The mixture A₂₀B₄ in a one-dimensional trap, with contact forces

20 bosons A of mass 1 and four bosons B of mass 2 move in ℝ, each with p²/2m + ½mx² (ħ = ω = 1). A pair at distance r has V = 0.2δ(r) for AA, V = −0.2δ(r) for AB and V = 0.1δ(r) for BB. E is the ground-state energy.

Bounds, including those on the pairs' levels, are rounded outwards (lower ones down, upper ones up). The gap and percentages come from the printed numbers.

The total mass is 20 + 8 = 28. Post's identity makes H − 1/2 a sum of pair terms ½wp² + ½kr² + V, with k = mm′/28 and w = (m + m′)²/(28mm′). For gδ(r) the lowest level is η√(wk), where 2Γ(¾ − η/2)/Γ(¼ − η/2) = −γ and γ = g/(w³k)^¼.
pair | number | k | w | √(wk) | γ | η | level ≥
AA | 190 | 1/28 | 1/7 | 0.07143 | 1.980 | 1.0811 | 0.0772
AB | 80 | 1/14 | 9/56 | 0.1071 | −1.5241 | −1.0714 | −0.1148
BB | 6 | 1/7 | 1/7 | 0.1429 | 0.7000 | 0.8044 | 0.1149
So E ≥ 0.5 + 190 × 0.0772 − 80 × 0.1148 + 6 × 0.1149 = 6.6734.

The internal kinetic energy of A₂₀ and B₄ can be reshared, since any normalized mix of pᵢ − P/N, pⱼ − P′/N′ and two species' relative momentum is conjugate to r, with P and P′ their total momenta. A share s from N bosons of total mass M gives like pairs w = 4s/M, and n unlike pairs √w = Σ√(s(N − 1)²/Mn) + √((M + M′)²/28MM′n). A gives 0.43 (was 5/7) to AA and 0.57 (was 2/7) to AB; B gives 0.926 (was 5/7) to AB and 0.074 (was 2/7) to BB (30 ms to optimize).
pair | w, rounded down | √(wk) | γ | η | level ≥
AA | 0.43 × 1/5 ≥ 0.086000 | 0.05542 | 2.897 | 1.1804 | 0.0654
AB | [√(0.57 × 361/1600) + √(0.926 × 9/640) + √(7/3200)]² ≥ 0.26988 | 0.1388 | −1.0332 | −0.3819 | −0.0531
BB | 0.074 × 1/2 ≥ 0.037000 | 0.07270 | 1.928 | 1.0738 | 0.0780
Now E ≥ 0.5 + 190 × 0.0654 − 80 × 0.0531 + 6 × 0.0780 = 9.1460.

From above take exp(−½Σar²), with a = 0.013 for AA, 0.11 for AB and 0.092 for BB. A pair has ⟨r²⟩ = (1/2)R and ⟨δ⟩ = 1/√(πR), where R is its resistance in a network of conductances a. Modes within A have stiffness 20 × 0.013 + 4 × 0.11 = 0.7 and within B have stiffness 20 × 0.11 + 4 × 0.092 = 2.568. Energies are rounded up.
pair | R | (1/4)a(1/m + 1/m′) | (1/4)kR | ⟨V⟩ | all such pairs
AA | 2/0.7 ≈ 2.857 | 0.0065 | 0.0256 | 0.0668 | 18.7910
AB | (19/20)/0.7 + (3/4)/2.568 + 1/8.800 ≈ 1.763 | 0.0413 | 0.0315 | −0.0849 | −0.9680
BB | 2/2.568 ≈ 0.7788 | 0.0230 | 0.0279 | 0.0640 | 0.6894
With the centre of mass, E ≤ 19.0124.

So 9.1460 ≤ E ≤ 19.0124. The gap 9.8664 is 50% of the trial state's Σ|⟨V⟩| = 19.9, and resharing closed 20% of Post's. Gaussians of the unrounded widths overshoot the reshared levels by totals of 6.5597 for AA, 3.0379 for AB and 0.1547 for BB, leaving 0.1141 for the trial state's extra kinetic energy and rounding. Whether E is above the free 12 stays open.

Changing only AB gives:
V for AB | A's share to AB | Post | reshared | upper
0.2δ(r) | 0.25 | 24.497 | 24.504 | 31.001
−0.1δ(r) | 0.39 | 15.137 | 15.390 | 22.236
−0.4δ(r) | 0.795 | −23.743 | −7.367 | 11.743